Boundary terms in a cluster bound for the t–J model on a two-dimensional net with four-rings, hexagons and three sites per cell at n = 1/2

Spin-½ electrons move on an infinite two-dimensional lattice with sites A, B and C in each cell, and the operators c are projected so that no site is doubly occupied. Each cell's bonds, with the far end's cell offset in brackets, are of three types:
  α: A–C, C–A(1,0)
  β: B–C, B–C(1,0)
  γ: B–C(0,1)
Coordination numbers are 2 for A, 3 for B, and 5 for C.

  H = Σ_bonds [−t T_ij + J(S_i·S_j − (1/4) n_i n_j)],

with T_ij = Σ_σ (c†_iσ c_jσ + h.c.), n_i = n_i↑ + n_i↓ and S_i the spin at i. Here t = 1 and J = 2. There are n = 1/2 electrons per site, or 3/2 per cell, and e is the ground-state energy per site.

Take the cluster B01 C01 B10 A11 C11 A21, with sites numbered 1 to 6 in that order. Sites are named by position, so B10 is site B of cell (1,0). Which equalities between the means of equivalent operators raise its lower bound on e most, starting from equal weights?

Bounds are rounded outwards (lower ones down, upper ones up), and a tiny safety margin can shift even round values. Gaps and percentages come from the printed numbers.

Averaging a ground state over the lattice's symmetries keeps its energy and gives equivalent terms equal means. So if a cluster operator h has the same total coefficient, for each type of term, as one cell of H − μ Σ n_i, then 3e − 1.5μ = ⟨h⟩, which is at least the lowest level λ of h over all sectors of particle number and Sᶻ. Each bound has its own best μ, and a cluster's means refer to a mixture of the lowest states of h with the right density. The cluster has the bonds α 24 45 56, β 12 15, γ 35. Equal weights give
  h = −(2/3)(T_24 + T_45 + T_56) − (T_12 + T_15 + T_35) + (4/3)(S_2·S_4 + S_4·S_5 + S_5·S_6) − (1/3)(n_2 n_4 + n_4 n_5 + n_5 n_6) + 2(S_1·S_2 + S_1·S_5 + S_3·S_5) − 0.5(n_1 n_2 + n_1 n_5 + n_3 n_5) − μ[0.5(n_1 + n_2 + n_3 + n_4 + n_5 + n_6)],
and e ≥ −1.5703 at μ ≈ −1.83. The largest sector has 90 states. Some of the means that should agree are (uncertified)
  T_24 0.272, T_45 0.410, T_56 0.397;
  S_2·S_4 −0.222, S_4·S_5 −0.205, S_5·S_6 −0.015;
  n_2 n_4 0.457, n_4 n_5 0.391, n_5 n_6 0.021;
  T_12 0.330, T_15 0.353;
  S_1·S_2 −0.312, S_1·S_5 −0.268;
  n_4 0.566, n_6 0.081;
  n_1 0.759, n_3 0.219.

Upper bounds come from trial states. Uncorrelated sites, filled at random, have energy −5/24. A Fermi sea with one fixed spin direction on each site in a tripled cell (a net spin of 0.03 per site, densities that differ by up to 0.84 on equivalent sites) gives e ≤ −0.9000. Separate strips holding 9/10 of the bonds, in matrix-product states of bond dimension 120, give e ≤ −1.1754. A gap is the distance from a lower bound to −1.1754, relative to the energy −5/24 + 1.1754 ≈ 0.9671 gained over the uncorrelated sites.

If operators F and G are equivalent in the lattice, a multiple of F − G may be added to h, and the best one forces ⟨F⟩ = ⟨G⟩. We write S_ij = ½ c†_i σ c_j + h.c. (σ being the Pauli matrices). For the five types of operator whose means disagree most, among simple ones on up to three orbitals, imposing just the most violated relation gives
  n_1 − n_3, with mean 0.540: e ≥ −1.5268;
  n_4 − n_6, with mean 0.485: e ≥ −1.5440;
  n_2 n_4 − n_5 n_6, with mean 0.436: e ≥ −1.5468;
  n_4 T_35 − n_6 T_35, with mean 0.315: e ≥ −1.5508;
  n_5 T_34 − n_5 T_36, with mean 0.225: e ≥ −1.5643.
Each step below makes such trials and keeps the best, reoptimizing all coefficients. An arrow is a translation, and ~ another symmetry.
step | F | G | their sites | ⟨F⟩, ⟨G⟩ before | both after | lower bound | its rise as a share of the starting gap
1 | n_1 | n_3 | B01 → B10 | 0.759, 0.219 | 0.626 | −1.5268 | 11%
2 | n_4 n_5 | n_5 n_6 | A11 C11 ~ C11 A21 | 0.189, 0.044 | 0.116 | −1.5170 | 2.5%
3 | n_2 S_1·S_5 | n_5 S_1·S_2 | C01 B01 C11 ~ C11 B01 C01 | −0.062, −0.174 | −0.075 | −1.5080 | 2.3%
4 | T_36 | T_34 | B10 A21 ~ B10 A11 | 0.628, 0.149 | 0.368 | −1.4930 | 3.8%
5 | n_5 T_12 | n_2 T_15 | C11 B01 C01 ~ C01 B01 C11 | 0.375, 0.254 | 0.304 | −1.4882 | 1.2%
6 | n_4 | n_6 | A11 → A21 | 0.271, 0.214 | 0.250 | −1.4848 | 0.9%
7 | n_5 T_14 | n_2 T_14 | C11 B01 A11 ~ C01 B01 A11 | 0.231, 0.181 | 0.233 | −1.4832 | 0.4%
8 | S_1·S_5 | S_1·S_2 | B01 C11 ~ B01 C01 | −0.181, −0.215 | −0.197 | −1.4805 | 0.7%
9 | S_5·S_24 | S_2·S_45 | C11 C01 A11 ~ C01 A11 C11 | −0.045, −0.071 | −0.056 | −1.4778 | 0.7%
10 | S_3·S_45 | S_3·S_56 | B10 A11 C11 ~ B10 C11 A21 | −0.148, −0.199 | −0.167 | −1.4762 | 0.4%
11 | S_2·S_14 | S_5·S_14 | C01 B01 A11 ~ C11 B01 A11 | −0.104, −0.139 | −0.137 | −1.4746 | 0.4%
12 | S_5·S_36 | S_5·S_34 | C11 B10 A21 ~ C11 B10 A11 | −0.143, −0.173 | −0.158 | −1.4737 | 0.2%
13 | T_15 | T_12 | B01 C11 ~ B01 C01 | 0.469, 0.435 | 0.476 | −1.4727 | 0.3%
14 | T_45 | T_56 | A11 C11 ~ C11 A21 | 0.461, 0.432 | 0.447 | −1.4722 | 0.1%
15 | n_5 T_34 | n_5 T_36 | C11 B10 A11 ~ C11 B10 A21 | 0.189, 0.169 | 0.189 | −1.4713 | 0.2%

Steps 3, 4, 5, 7, 9, 10, 11, 12 and 15 bring in operators that h did not contain. Rounded to three decimals, the final certificate, at μ = −1.563, adds to h
  0.32(n_1 − n_3) + 0.2(n_4 n_5 − n_5 n_6) − 0.12(n_2 S_1·S_5 − n_5 S_1·S_2) + 0.358(T_36 − T_34) + 0.568(n_5 T_12 − n_2 T_15) + 0.266(n_4 − n_6) + 0.422(n_5 T_14 − n_2 T_14) + 0.787(S_1·S_5 − S_1·S_2) + 0.718(S_5·S_24 − S_2·S_45) + 0.434(S_3·S_45 − S_3·S_56) + 0.269(S_2·S_14 − S_5·S_14) + 0.064(S_5·S_36 − S_5·S_34) + 0.195(T_15 − T_12) + 0.243(T_45 − T_56) + 0.244(n_5 T_34 − n_5 T_36).
With 0, 1, 2, … electrons the lowest levels are about 0.00, −1.08, −2.069, −2.069, −2.069, −2.069, −1.86. The proved minimum gives e ≥ [−2.0695 − 1.563 × 1.5]/3 ≥ −1.4714. A separate certificate, not shown, has less rounded coefficients, and its own minimum over all particle numbers gives −1.4713.

Optimizing the weights of H's terms imposes 12 relations and gives −1.4931. Whole families add to that:
family | more relations | lower bound | share of that gap closed
+ S_k·S_ij | 10 | −1.4780 | 4.8%
+ n_k T_ij | 10 | −1.4784 | 4.6%
+ T_ij | 1 | −1.4797 | 4.2%
+ n_k S_i·S_j | 10 | −1.4842 | 2.8%
+ S_i·S_j | 1 | −1.4861 | 2.2%
+ n_k n_i n_j | 2 | −1.4892 | 1.2%
+ n_i n_j | 1 | −1.4898 | 1.0%
+ the families on up to two orbitals together | 3 | −1.4774 | 4.9%
+ the families on up to three orbitals together | 35 | −1.4682 | 7.8%
The single families' largest mismatches at the optimized weights are S_3·S_45 −0.137 against S_3·S_56 −0.200; n_5 T_36 0.375 against n_5 T_34 0.148; T_36 0.591 against T_34 0.284; n_3 S_5·S_6 0.002 against n_3 S_4·S_5 −0.018; S_3·S_4 −0.014 against S_3·S_6 −0.053; n_3 n_4 n_5 0.038 against n_3 n_5 n_6 0.011; n_3 n_4 0.118 against n_3 n_6 0.073.
The last row took 0.5 s from a warm start, and the 15 chosen relations reach 97% of its gain over their starting point.

The gap 0.2928 of the best bound splits among the terms of H by the difference of their uncertified means:
term | coefficient per site | mean in the bound | in the best trial state | part of the gap
T_ij on α bonds | −2/3 | 0.459 | 0.475 | −0.011
S_i·S_j on α bonds | 4/3 | −0.041 | −0.079 | −0.051
n_i n_j on α bonds | −1/3 | 0.103 | 0.187 | −0.028
T_ij on β bonds | −2/3 | 0.469 | 0.445 | 0.016
S_i·S_j on β bonds | 4/3 | −0.202 | −0.118 | 0.112
n_i n_j on β bonds | −1/3 | 0.381 | 0.295 | 0.029
T_ij on γ bonds | −1/3 | 0.470 | 0.168 | 0.101
S_i·S_j on γ bonds | 2/3 | −0.215 | −0.044 | 0.114
n_i n_j on γ bonds | −1/6 | 0.383 | 0.318 | 0.011

Result: −1.4682 ≤ e ≤ −1.1754, a gap of 30%. The lower bound comes from adding the families on up to three orbitals together, by a separate certificate that is not shown. The best mean-field energy found, −0.9000, is too high by 0.2754 to 0.5682.